How much frustration a ferromagnet on the simple cubic lattice with third-neighbour bonds survives, J = (−1, J₂)

Spins 1/2 sit on the infinite simple cubic lattice with third-neighbour bonds. Its 3D cell has one site (A), and A(1,0,0) is A shifted by (1,0,0) cells. Each cell's seven bonds form two symmetry classes:
class 1, J₁ = −1: A–A(1,0,0), A–A(0,1,0), A–A(0,0,1) (first neighbours, making a connected net)
class 2, J₂ > 0: A–A(1,1,1), A–A(1,1,−1), A–A(1,−1,1), A–A(1,−1,−1) (third neighbours, making separate nets)
H = Σ J Sᵢ·Sⱼ counts each bond once, with ħ = 1. Bound J₂*, the largest J₂ at which the fully polarized state is a ground state.

Bounds are rounded outwards (lower ones down, upper ones up), and a tiny safety margin can shift even round values. Gaps and percentages come from the printed bounds.

Let p₁, p₂ average the singlet projector Π = 1/4 − S·S by class. A cell's energy exceeds the polarized state's by 3p₁ − 4J₂p₂. Three spins obey aΠ₁₂ + bΠ₂₃ ≥ Π₁₃/(1/a + 1/b) for a, b > 0, like conductances in series. The path A–A(1,0,0)–A(1,1,0)–A(1,1,1) spans a class-2 bond. Sharing each ferromagnetic coupling among that path's symmetry copies gives 1/4 to each of its three class-1 bonds. So J₂* ≥ 1/(3 × 4) = 1/12.

To test magnons of long wavelength, tilt the spins by small angles proportional to u = 0 on A, growing by 1, 0 and 0 per cell along the axes. A bond's Π is then proportional to (Δu)², and by class Σ(Δu)² is 1 and 4 × 1² = 4. So J₂* ≤ 1/4 = 0.25.

Each of these optimized states lies below the polarized one for J₂ over its entry, by interval arithmetic.
state | J₂* ≤
two unentangled spins, repeated by (1,0,0) (0,1,0) (0,0,2), with p₂ = 0.50 | 0.251
one 16-site cluster, repeated by (2,−2,0) (1,1,2) (1,1,−2), with p₂ = 0.50 | 0.235
one 16-site cluster joined by four 4-site gates, repeated by (2,−2,0) (1,1,2) (1,1,−2), with p₂ = 0.49 | 0.225
A search for compact bound states of two, three or four magnons found none that beats one magnon.

Spread the coefficients of 3p₁ − 4J₂p₂ over a cluster to make an operator W, perhaps with added terms whose weights cancel over equivalent places. If W ≥ 0, then summing its symmetry copies shows that no state lies below the polarized one, so J₂* ≥ J₂. Here are six of 50 clusters tried with tuned weights, each the best trade-off of bound and simplicity in its size range, except III, picked as a weaker contrast:
I, a square with two of its 40 neighbours: A, A(1,0,0), A(1,1,0), A(0,0,1), A(0,1,0), A(1,0,1)
II, a square with four of its 40 neighbours: A, A(1,0,0), A(1,1,0), A(0,0,1), A(0,1,0), A(1,0,1), A(0,−1,0), A(1,0,−1)
III, a class-2 bond with six of its 26 neighbours: A, A(1,1,1), A(1,0,0), A(0,1,0), A(0,0,1), A(1,1,0), A(1,0,1), A(0,1,1)
IV, a square with seven of its 40 neighbours: A, A(1,0,0), A(0,1,1), A(1,1,1), A(0,1,0), A(0,0,1), A(1,1,0), A(1,0,1), A(−1,1,1), A(0,2,0), A(0,0,2)
V, a square with nine of its 40 neighbours: A, A(1,0,0), A(0,1,1), A(1,1,1), A(0,1,0), A(0,0,1), A(1,1,0), A(1,0,1), A(0,−1,0), A(0,0,−1), A(1,−1,0), A(1,0,−1), A(0,−1,−1)
VI, a square with eleven of its 40 neighbours: A, A(1,0,0), A(0,1,1), A(1,1,1), A(0,1,0), A(0,0,1), A(1,1,0), A(1,0,1), A(0,−1,0), A(0,0,−1), A(1,−1,0), A(1,0,−1), A(0,−1,−1), A(1,−1,−1), A(−1,0,0)
The table has the best J₂ at which a search by Newton's method certified each, to 0.001, with the number of free weights in brackets.
cluster | sites | equal weights | tuned weights | added pair terms | added four-site terms | gap relative to 0.225 | seconds
I | 6 | 0.107 | 0.116 (2) | 0.117 (3) | 0.124 (9) | 45% | 0.3
II | 8 | 0.089 | 0.127 (7) | 0.135 (11) | 0.145 (75) | 36% | 1
III | 8 | 0.124 | none free | none free | none free | 45% | 0.4
IV | 11 | 0.079 | 0.145 (13) | 0.152 (27) | not run | 32% | 7
V | 13 | 0.145 | 0.158 (16) | 0.160 (38) | not run | 29% | 31
VI | 15 | 0.143 | 0.164 (11) | 0.166 (29) | not run | 26% | 51

At J₂ = 0.16, number the sites of VI from 1 to 15 and share out these weights evenly:
Π, class 1, total 3: 0.25 over 1–2; 0.71 over 1–5, 1–6, 1–9, 1–10; 0.06 over 1–15; 0.64 over 2–7, 2–8, 2–11, 2–12; 0.12 over 3–4, 13–14; 0.38 over 3–5, 3–6, 9–13, 10–13; 0.31 over 4–7, 4–8, 11–14, 12–14; 0.53 over 5–7, 6–8, 9–11, 10–12
Π, class 2, total −0.64: −0.12 over 1–4, 1–14; −0.11 over 2–3, 2–13; −0.04 over 3–15, 13–15; −0.2 over 5–8, 6–7, 9–12, 10–11; −0.17 over 5–12, 6–11, 7–10, 8–9
Interval Cholesky factorization proves W ≥ 0.0035 outside the polarized multiplet, where it vanishes, so J₂* ≥ 0.16. The table's 0.164 comes from a separate certificate at that J₂, with the weights tuned to seven decimals.

The best lower bound is the table's entry for VI with added pair terms, whose certificate isn't printed. So 0.166 ≤ J₂* ≤ 0.225. Cluster VI closes 58% of the distance from 1/12 to 0.225. The softest single magnon found would put the threshold at 0.250, which the state of one 16-site cluster joined by four 4-site gates proves too high by at least 0.025.